Adsorbed layer on the rectangular lattice, with a hard core, V₄, V₅, V₆ and V₇′

The infinite rectangular lattice consists of the integer points (x, y), with metric R² = x² + 2y². Each site has an occupation n = 0 or 1, and H = Σ V nᵢnⱼ, counting each pair once, with couplings labelled by symmetry class. No two particles may form a pair of class 1, 2 or 3. The particles model adatoms on the hollow sites of an fcc(110) face, ignoring any lower symmetry of the substrate.

class | R² | example | pairs per site
1 | 1 | (0,0) to (1,0) | 1
2 | 2 | (0,0) to (0,1) | 1
3 | 3 | (0,0) to (1,1) | 2
4 | 4 | (0,0) to (2,0) | 1
5 | 6 | (0,0) to (2,1) | 2
6 | 8 | (0,0) to (0,2) | 1
7′ | 9 | (0,0) to (3,0) | 1

Bound the least energy per site E₀ at each coverage θ from 0 to close packing, for (V₄, V₅, V₆, V₇′) = (10, 2, 6, −3), (5, −1, 3, −3), (20, 16, −9, 5), (4, 2, −1, 1), (4, 1, 2, 1), (8, 3, 1, 4), (3, 1, 2, 1), (12, 11, 3, 8) and (6, 6, 5, 1).

With spatial averages θ = ⟨n⟩ and P = ⟨nᵢnⱼ⟩, the energy per site is E = V₄P₄ + 2V₅P₅ + V₆P₆ + V₇′P₇′. An inequality that holds in every state of a small cluster can be averaged over all the cluster's symmetry images. That makes it a linear constraint on these moments in any configuration, periodic or not. Below, a, b, c, … are the values on a cluster's sites, in order, and brackets give the classes of their pairs. Coexisting domains of two structures attain the chord between their points (θ, E). Kanamori's method proves a chord to be E₀ by writing E minus the chord as a sum of nonnegative terms.

For (10, 2, 6, −3), E = 10P₄ + 4P₅ + 6P₆ − 3P₇′. A search of periodic cells suggests these structures, with moments (θ, P₄, P₅, P₆, P₇′):
I: the empty lattice; (0, 0, 0, 0, 0); E = 0
II: particles only where 2x − y ≡ 0 mod 6 (6-site cell); (1/6, 0, 0, 0, 1/6); E = −1/2
III: particles only where 2x − y ≡ 0 mod 5 (5-site cell); (1/5, 0, 1/10, 0, 0); E = 2/5
IV: particles only where x + 2y ≡ 0 mod 4 (4-site cell); (1/4, 0, 1/4, 1/4, 0); E = 5/2

On the 4-site cluster a (−2,0), b (0,0), c (1,0), d (0,1) [bc, bd, cd excluded; ab in class 4; ad in 5; ac in 7′], the integer N = b+c+d−a has ⟨N⟩ = 2θ and ⟨N²⟩ = 4θ − 2P₄ − 2P₅ − 2P₇′, so N(N−1) ≥ 0 gives L₁ = θ − P₄ − P₅ − P₇′ ≥ 0.
Chord I–II is exact, as E + 3θ = 3L₁ + 13P₄ + 7P₅ + 6P₆ ≥ 0.
On the 5-site cluster a (0,−1), b (−2,0), c (0,0), d (1,0), e (0,1) [ac, ad, cd, ce, de excluded; bc in 4; ab, be in 5; ae in 6; bd in 7′], N = a−b+c+d+e has ⟨N⟩ = 3θ and ⟨N²⟩ = 5θ − 2P₄ − 4P₅ + 2P₆ − 2P₇′, so N(N−1) ≥ 0 gives L₂ = θ − P₄ − 2P₅ + P₆ − P₇′ ≥ 0.
On a (0,0), b (1,0), c (2,0), d (0,1), e (1,1), f (2,1) [ab, ad, ae, bc, bd, be, bf, ce, cf, de, ef excluded; ac, df in 4; af, cd in 5], N = a+b+c+d+e+f has ⟨N⟩ = 6θ and ⟨N²⟩ = 6θ + 4P₄ + 4P₅, so (N−1)(N−2) ≥ 0 gives L₃ = 1 − 6θ + 2P₄ + 2P₅ ≥ 0.
Chord II–III is exact, as E − (27θ − 5) = 3L₂ + 5L₃ + 3P₄ + 3P₆ ≥ 0.
Chord III–IV is exact, as E − (42θ − 8) = 6L₂ + 8L₃ + 3P₇′ ≥ 0.
Also 1/4 − θ = (1/2)L₁ + (1/4)L₃ + (1/2)P₇′, so IV is close-packed.

So at chemical potential μ the ground state has θ = 1/6 for −3 < μ < 27 and θ = 1/5 for 27 < μ < 42. A linear program at fixed θ also bounds E₀, starting from the range that the one-site moment leaves each term alone (Fréchet's inequalities). The table gives its bound at the θ of II, III and IV as larger clusters are admitted, and the worst gap there, relative to |E| = 5/2 of IV.

θ | 1/6 | 1/5 | 1/4 | gap
each term alone (Fréchet) | −1/2 | −3/5 | −3/4 | 130%
plus L on ≤ 4 sites | −1/2 | −3/5 | −3/4 | 130%
plus L on ≤ 5 sites | −1/2 | −3/5 | −3/4 | 130%
plus L on ≤ 6 sites | −1/2 | 2/5 | 5/2 | 0

For (5, −1, 3, −3), E = 5P₄ − 2P₅ + 3P₆ − 3P₇′. The candidates are:
I: θ = 0, E = 0
II: θ = 1/6, E = −1/2
IV: θ = 1/4, E = 1/4

Chord I–II is exact, as E + 3θ = 3L₁ + 8P₄ + P₅ + 3P₆ ≥ 0.
Chord II–IV is exact, as E − (9θ − 2) = 3L₂ + 2L₃ + 4P₄ ≥ 0.
So θ = 1/6 for −3 < μ < 9.

For (20, 16, −9, 5), E = 20P₄ + 32P₅ − 9P₆ + 5P₇′. The candidates are:
I: θ = 0, E = 0
V: particles only where x + 3y ≡ 0 mod 6 (6-site cell); (1/6, 0, 0, 1/6, 0); E = −3/2
VI: particles only at (0,0), with periods (2,0), (0,2) (4-site cell); (1/4, 1/4, 0, 1/4, 0); E = 11/4

On (0,0), (0,2) [in class 6], L₄ = ⟨b(1−a)⟩ = θ − P₆ ≥ 0.
Chord I–V is exact, as E + 9θ = 9L₄ + 20P₄ + 32P₅ + 5P₇′ ≥ 0.
Chord V–VI is exact, as E − (51θ − 10) = 10L₃ + 9L₄ + 12P₅ + 5P₇′ ≥ 0.
So θ = 1/6 for −9 < μ < 51. At θ = 1/4 the linear program's bound, with Fréchet's inequalities always kept, drops from 11/4 to −9/4 without L₃. No other single L matters there.

For (4, 2, −1, 1), E = 4P₄ + 4P₅ − P₆ + P₇′. The candidates are:
I: θ = 0, E = 0
V: θ = 1/6, E = −1/6
IV: θ = 1/4, E = 3/4

Chord I–V is exact, as E + θ = L₄ + 4P₄ + 4P₅ + P₇′ ≥ 0.
Chord V–IV is exact, as E − (11θ − 2) = 2L₃ + L₄ + P₇′ ≥ 0.
So θ = 1/6 for −1 < μ < 11. At θ = 1/4 the linear program's bound drops from 3/4 to −1/4 without L₃. No other single L matters there.

For (4, 1, 2, 1), E = 4P₄ + 2P₅ + 2P₆ + P₇′. The candidates are:
I: θ = 0, E = 0
VII: particles only where 2x − y ≡ 0 mod 7 (7-site cell); (1/7, 0, 0, 0, 0); E = 0
III: θ = 1/5, E = 1/5
IV: θ = 1/4, E = 1

Chord I–VII is exact, as E = 4P₄ + 2P₅ + 2P₆ + P₇′ ≥ 0.
On a (0,0), b (1,0), c (2,0), d (−1,1), e (0,1), f (1,1), g (2,1), k (0,2), l (1,2), add these lines, whose means follow the arrows:
  −(a + b + d + e + f + g + k) → −7θ
  ac + df + eg → 3P₄
  ag + bd + dl + gk → 4P₅
  ak → P₆
  dg → P₇′
  bk − cl → 0, in a further class 7, with R² = 9
Over 31 allowed states the least sum is −1, so L₅ = 1 − 7θ + 3P₄ + 4P₅ + P₆ + P₇′ ≥ 0.
Chord VII–III is exact, as E − ((7/2)θ − 1/2) = (1/2)L₅ + (5/2)P₄ + (3/2)P₆ + (1/2)P₇′ ≥ 0.
Chord III–IV is exact, as E − (16θ − 3) = 2L₂ + 3L₃ + 3P₇′ ≥ 0.
So θ = 1/7 for 0 < μ < 7/2 and θ = 1/5 for 7/2 < μ < 16. At θ = 1/4 the linear program's bound drops from 1 to 1/2 without L₂ and 1/2 without L₃. No other single L matters there.

For (8, 3, 1, 4), E = 8P₄ + 6P₅ + P₆ + 4P₇′. The candidates are:
I: θ = 0, E = 0
VII: θ = 1/7, E = 0
V: θ = 1/6, E = 1/6
III: θ = 1/5, E = 3/5
IV: θ = 1/4, E = 7/4

Chord I–VII is exact, as E = 8P₄ + 6P₅ + P₆ + 4P₇′ ≥ 0.
Chord VII–V is exact, as E − (7θ − 1) = L₅ + 5P₄ + 2P₅ + 3P₇′ ≥ 0.
Chord V–III is exact, as E − (13θ − 2) = L₃ + L₅ + 3P₄ + 3P₇′ ≥ 0.
Chord III–IV is exact, as E − (23θ − 4) = L₂ + 4L₃ + P₄ + 5P₇′ ≥ 0.
So θ = 1/7 for 0 < μ < 7, θ = 1/6 for 7 < μ < 13 and θ = 1/5 for 13 < μ < 23. At θ = 1/4 the linear program's bound drops from 7/4 to 3/2 without L₂ and 1 without L₃. No other single L matters there.

For (3, 1, 2, 1), E = 3P₄ + 2P₅ + 2P₆ + P₇′. The candidates are:
I: θ = 0, E = 0
VII: θ = 1/7, E = 0
III: θ = 1/5, E = 1/5
VIII: particles only where 2x + y ≡ 0 mod 4 (4-site cell); (1/4, 1/4, 0, 0, 0); E = 3/4

Chord I–VII is exact, as E = 3P₄ + 2P₅ + 2P₆ + P₇′ ≥ 0.
Chord VII–III is exact, as E − ((7/2)θ − 1/2) = (1/2)L₅ + (3/2)P₄ + (3/2)P₆ + (1/2)P₇′ ≥ 0.
Chord III–VIII is exact, as E − (11θ − 2) = L₂ + 2L₃ + P₆ + 2P₇′ ≥ 0.
So θ = 1/7 for 0 < μ < 7/2 and θ = 1/5 for 7/2 < μ < 11. At θ = 1/4 the linear program's bound drops from 3/4 to 1/2 without L₂ and 1/2 without L₃. No other single L matters there.

For (12, 11, 3, 8), E = 12P₄ + 22P₅ + 3P₆ + 8P₇′. The candidates are:
I: θ = 0, E = 0
VII: θ = 1/7, E = 0
V: θ = 1/6, E = 1/2
VIII: θ = 1/4, E = 3

Chord I–VII is exact, as E = 12P₄ + 22P₅ + 3P₆ + 8P₇′ ≥ 0.
Chord VII–V is exact, as E − (21θ − 3) = 3L₅ + 3P₄ + 10P₅ + 5P₇′ ≥ 0.
Chord V–VIII is exact, as E − (30θ − 9/2) = (3/2)L₃ + 3L₅ + 7P₅ + 5P₇′ ≥ 0.
So θ = 1/7 for 0 < μ < 21 and θ = 1/6 for 21 < μ < 30. At θ = 1/4 the linear program's bound drops from 3 to 11/4 without L₃. No other single L matters there.

For (6, 6, 5, 1), E = 6P₄ + 12P₅ + 5P₆ + P₇′. The candidates are:
I: θ = 0, E = 0
VII: θ = 1/7, E = 0
II: θ = 1/6, E = 1/6
VIII: θ = 1/4, E = 3/2

Chord I–VII is exact, as E = 6P₄ + 12P₅ + 5P₆ + P₇′ ≥ 0.
Chord VII–II is exact, as E − (7θ − 1) = L₅ + 3P₄ + 8P₅ + 4P₆ ≥ 0.
Chord II–VIII is exact, as E − (16θ − 5/2) = (3/2)L₃ + L₅ + 5P₅ + 4P₆ ≥ 0.
So θ = 1/7 for 0 < μ < 7 and θ = 1/6 for 7 < μ < 16.

The searches whose results were kept took 0.07 s, with candidate clusters and inequalities already listed.